The hyperfine ground state of a donor with 49 nuclei

A spin 1/2, S₁, has H = Σ A S₁·I (model values, MHz) with 1 × ⁷⁵As (I = 3/2, A = 60), 6 × ²⁹Si (I = 1/2, A = 40), 6 × ²⁹Si (I = 1/2, A = 30), 12 × ²⁹Si (I = 1/2, A = 12) and 24 × ²⁹Si (I = 1/2, A = 2). Bound the lowest energy E₀.

Bounds are rounded outwards (lower ones down, upper ones up), term by term in the sums for δ. Errors come from the printed bounds.

E₀ is at least the sum of the minima of H's parts, and for spins a ≤ b a dot product lies between −a(b+1) and ab. Nucleus by nucleus, E₀ ≥ −60×(1/2)×(3/2 + 1) − 6×40×(1/2)×(1/2 + 1) − 6×30×(1/2)×(1/2 + 1) − 12×12×(1/2)×(1/2 + 1) − 24×2×(1/2)×(1/2 + 1) = −534.

Call the groups' total spins S₂ to S₆. A star of bonds has no sign problem, so by Perron–Frobenius the ground state has each at its largest size, K = 3/2 for S₂, 6×1/2 = 3 for S₃, 6×1/2 = 3 for S₄, 12×1/2 = 6 for S₅ and 24×1/2 = 12 for S₆. Lieb–Mattis gives its total spin, S = |3/2 + 3 + 3 + 6 + 12 − 1/2| = 25. The collinear state gives E₀ ≤ −(1/2)×(60×3/2 + 40×3 + 30×3 + 12×6 + 2×12) = −198, and group by group E₀ ≥ −60×(1/2)×(3/2 + 1) − 40×(1/2)×(3 + 1) − 30×(1/2)×(3 + 1) − 12×(1/2)×(6 + 1) − 2×(1/2)×(12 + 1) = −270.

Slice the couplings into nested layers, each with one coupling to a sum of spins S(…):
  20 S₁·S₂ ≥ −20×(1/2)×(3/2 + 1) = −25
  10 S₁·S(2,3) ≥ −10×(1/2)×(9/2 + 1) = −27.5
  18 S₁·S(2,3,4) ≥ −18×(1/2)×(15/2 + 1) = −76.5
  10 S₁·S(2,3,4,5) ≥ −10×(1/2)×(27/2 + 1) = −72.5
  2 S₁·S(2…6) ≥ −2×(1/2)×(51/2 + 1) = −26.5
So E₀ ≥ −228.

For spin 1/2 and A > 0 the ground state has every group up and the central spin down, mixed with single flip-flops. Its energy is −ΣAK/2 − δ, where the secular equation reads δ = Σ A²K/(2ΣAK + 2δ − A). Here 2ΣAK = 792 and A²K = 60²×3/2 = 5400, 40²×3 = 4800, 30²×3 = 2700, 12²×6 = 864, 2²×12 = 48. The right side falls with δ, so upper and lower bounds alternate, starting from half the largest A:
  δ ≤ 30 gives δ ≥ 5400/792 + 4800/812 + 2700/822 + 864/840 + 48/850 ≥ 6.81 + 5.91 + 3.28 + 1.02 + 0.05 = 17.07
  δ ≥ 17.07 gives δ ≤ 5400/766.14 + 4800/786.14 + 2700/796.14 + 864/814.14 + 48/824.14 ≤ 7.05 + 6.11 + 3.4 + 1.07 + 0.06 = 17.69
  δ ≤ 17.69 gives δ ≥ 5400/767.38 + 4800/787.38 + 2700/797.38 + 864/815.38 + 48/825.38 ≥ 7.036 + 6.096 + 3.386 + 1.059 + 0.058 = 17.635
  δ ≥ 17.635 gives δ ≤ 5400/767.27 + 4800/787.27 + 2700/797.27 + 864/815.27 + 48/825.27 ≤ 7.038 + 6.098 + 3.387 + 1.06 + 0.059 = 17.642
So E₀ ≥ −(792/4 + 17.642) = −215.642, and E₀ ≤ −215.635.

From above, couple spins of sizes a and b to c (a ⊗ b → c), step by step. In a coupled state Sᵢ acts as gᵢS(X) (projection theorem), with g = 1 at first. Joining X to Y adds the energy G times the product S(X)·S(Y), where G = Σ A gᵢgⱼ over the bonds between them:
  Align S(2,3,4) to 15/2: g = 1/5 for spin 3/2 and 2/5 for spin 3.
  Align S(5,6) to 18: g = 1/3 for spin 6 and 2/3 for spin 12.
  S₁ with S(2,3,4), 1/2 ⊗ 15/2 → 7: product (56 − 0.75 − 63.75)/2 = −4.25, G = 60×(1/5) + 40×(2/5) + 30×(2/5) = 40, energy −170; g scales by (0.75 − 4.25)/56 = −1/16 and 17/16.
  S(1,2,3,4) with S(5,6), 7 ⊗ 18 → 25: product (650 − 56 − 342)/2 = 126, G = 12×(−1/16)×(1/3) + 2×(−1/16)×(2/3) = −1/3, energy −42.
So E₀ ≤ −170 − 42 = −212, with S = 25.

Diagonalizing 6 states certifies −215.6393 ≤ E₀ ≤ −215.6392 MHz. Measured from the upper end, and relative to the 17.6392 that it gains below the collinear state, the errors are 1805% for nuclei, 308% for groups, 70% for layers, 0.016% for δ's lower bound on E₀ and 21% for the coupled state. At total Sᶻ = 25, ⟨Sᶻ⟩ ≈ −0.457 for S₁, 1.482 for S₂, 2.985 for S₃, 2.992 for S₄, 5.998 for S₅ and 12.000 for S₆.